Delsarte–Yudin bounds for 90 particles on the sphere S⁵ with the image-screened repulsion 1/r − 1/√(r² + 1)

N = 90 classical particles lie on the unit sphere in ℝ⁶, and r is the chord between two. The energy E sums 1/r − 1/√(r² + 1) over all 4005 pairs, and E₀ is its minimum.

Bounds are rounded outwards (lower ones down, upper ones up). Gaps come from the printed bounds.

Write 1/r − 1/√(r² + 1) as f(t), with t = x·y = 1 − r²/2. The zonal polynomials of S⁵ are P₁ = t, P₂ = (6t² − 1)/5, P₃ = (8t³ − 3t)/5, P₄ = (80t⁴ − 48t² + 3)/35, P₅ = (24t⁵ − 20t³ + 3t)/7, P₆ = (112t⁶ − 120t⁴ + 30t² − 1)/21, P₇ = (128t⁷ − 168t⁵ + 60t³ − 5t)/15, … By the addition theorem, each structure factor S_k = 1 + (1/45) Σ_pairs P_k(t) is a sum of squares. For h = Σ c_k P_k,
E = 4050 c₀ − 45 h(1) + Σ_pairs (f − h) + 45 Σ_(k≥1) c_k S_k,
so E₀ ≥ 4050 c₀ − 45 h(1) if h ≤ f and c₁, c₂, … ≥ 0.

Where should h touch f? The uniform moments are ⟨t^j⟩ = 0, 1/6, 0, 1/16, 0, 1/32, 0, … If S₁ to S_m vanished, a particle's 89 partners would have Σ t^j = 90⟨t^j⟩ − 1 = −1, 14, −1, 37/8, −1, 29/16, −1, … up to j = m. Rule m, the Gauss or Radau quadrature for these sums, puts w partners at each root t of a polynomial. As f's derivatives are nonnegative, its Hermite interpolant there is an h ≤ f. Each has c_k ≥ 0, and proves E₀ ≥ 45 Σ w f. The last column is the rule's own 1 + Σ w P_(m+1)(t), which no real configuration can make negative. All entries are calculated from the unrounded t and w.
m | polynomial | t (w) | f(t) | lower bound | S_(m+1)
1 | 89t + 1 | −0.011 (89) | 0.1280 | 512 | −17
2 | (t + 1)(88t − 13) | −1 (12.33), 0.148 (76.67) | 0.05279, 0.1579 | 573.9 | −18
3 | 83t² + 5t − 13 | −0.427 (42.38), 0.367 (46.62) | 0.08255, 0.2244 | 628.0 | −5.4
4 | (t + 1)(104t² − 16t − 13) | −1 (2.94), −0.285 (49.49), 0.439 (36.57) | 0.05279, 0.09454, 0.2575 | 641.17 | −4.9
5 | 168t³ + 40t² − 53t − 5 | −0.652 (15.94), −0.091 (46.15), 0.504 (26.91) | 0.06813, 0.1164, 0.2957 | 648.80 | −0.77
6 | (t + 1)(640t³ + 88t² − 192t − 11) | −1 (0.53), −0.594 (18.71), −0.056 (44.16), 0.513 (25.6) | 0.05279, 0.07143, 0.1212, 0.3014 | 649.44 | 1.9
At m = 7, 520t⁴ + 1400t³ + 108t² − 420t − 33 has a root outside (−1, 1). Rule 6 has S₈ = 4.1, S₉ = −0.95, S₁₀ = −0.095, S₁₁ = 1.1, S₁₂ = 1.8.

For an explicit h of degree 6, round the nodes to −1, −0.6, −0.6, −0.1, −0.1, 0.5, 0.5 (doubled where h is tangent). Calculated unrounded and shown to 5 decimals, f's divided differences are
order 0: 0.05279, 0.07107, 0.07107, 0.11518, 0.11518, 0.29289, 0.29289
order 1: 0.0457, 0.05851, 0.08823, 0.13176, 0.29618, 0.64645
order 2: 0.03203, 0.05944, 0.08706, 0.27404, 0.58377
order 3: 0.03045, 0.05525, 0.16998, 0.51622
order 4: 0.02756, 0.1043, 0.31477
order 5: 0.05116, 0.19133
order 6: 0.09345
h = 0.05279 + 0.0457(t + 1) + 0.03203(t + 1)(t + 0.6) + 0.03045(t + 1)(t + 0.6)² + 0.02756(t + 1)(t + 0.6)²(t + 0.1) + 0.05116(t + 1)(t + 0.6)²(t + 0.1)² + 0.09345(t + 1)(t + 0.6)²(t + 0.1)²(t − 0.5)
= 0.12968 + 0.1594t + 0.15933t² + 0.1676t³ + 0.22604t⁴ + 0.22871t⁵ + 0.09345t⁶
= 0.17328 + 0.26513 P₁ + 0.275 P₂ + 0.22387 P₃ + 0.1427 P₄ + 0.06671 P₅ + 0.01752 P₆.
Here f − h = (t + 1)(t + 0.6)²(t + 0.1)²(t − 0.5)² f⁽⁷⁾(ξ)/5040 ≥ 0, h(1) = 1.16421 and E₀ ≥ 649.3.

Rule 6 violates S₉ ≥ 0. Linear programs go further, with h ≤ f proved in interval arithmetic.
degree | k > 6 held at S_k ≈ 0 | nearest shells t (w) with w ≥ 0.01, uncertified | lower bound | next S_k ≤ −0.002 (k ≤ 22) | seconds
9 | 9 | −0.568 (18.71), −0.05 (43.43), 0.514 (25.43) | 649.49 | S₁₀ = −0.96 | 0.07
10 | 9, 10 | −0.412 (12.82), −0.03 (40.2), 0.516 (25.08) | 649.58 | – | 0.08

The best of 1000 numerical descents has, numerically, 18 kinds of site, with t from −0.973 to 0.624. Its verified energy gives 649.58 ≤ E₀ ≤ 650.60. Random positions average 721.97, so the correlation energy (the amount that the upper bound saves) is 71.37. Relative to the correlation energy, the gap is 194% at degree 1, 107% at 2, 32% at 3, 13% at 4, 2.5% at 5, 1.6% at 6, 1.6% at 9 and 1.4% at 10.

Of the remaining gap of 1.02, Σ (f − h) supplies 43.3% (all shares are uncertified, and from unrounded values). Here the trial's pairs are assigned to the relaxed optimum's nearest shell in t:
r | partners, relaxed | partners, trial | share of gap
0.984 | 25.1 | 25.91 | 35.8%
1.435 | 40.2 | 40 | 5.5%
1.680 | 12.8 | 11.22 | 0.3%
1.831 | 10.6 | 11.47 | 0.7%
2.000 | 0.27 | 0.4 | 1.0%
The S_k supply 56.7%. Forbidding P_k at degree 10 adds the last column to the relative gap. A 0 means zero within the solvers' tolerance.
k | c_k | relaxed S_k | trial S_k | share of gap | loss
1 | 0.266 | 0 | 4.2×10⁻⁸ | under 0.1% | 478%
2 | 0.278 | 0 | 0.00048 | 0.6% | 169%
3 | 0.228 | 0 | 0.0017 | 1.7% | 87%
4 | 0.148 | 0 | 0.0076 | 5.0% | 27%
5 | 0.0710 | 0 | 0.035 | 11.2% | 9.6%
6 | 0.0193 | 0 | 0.34 | 29.5% | 0.43%
7 | 0 | 2.3 | 2.1 | 0% | 0
8 | 0 | 3.1 | 2.5 | 0% | 0
9 | 0.00322 | 0 | 0.27 | 3.9% | 0.16%
10 | 0.00305 | 0 | 0.35 | 4.8% | 0.12%

No slack term can exceed the gap, so a ground state has every r ≥ 0.33 (by interval bounds on the last f − h; the trial's least is 0.867) and S₁ ≤ 1.02/(45c₁) ≤ 0.086, or |Σx| ≤ 2.8.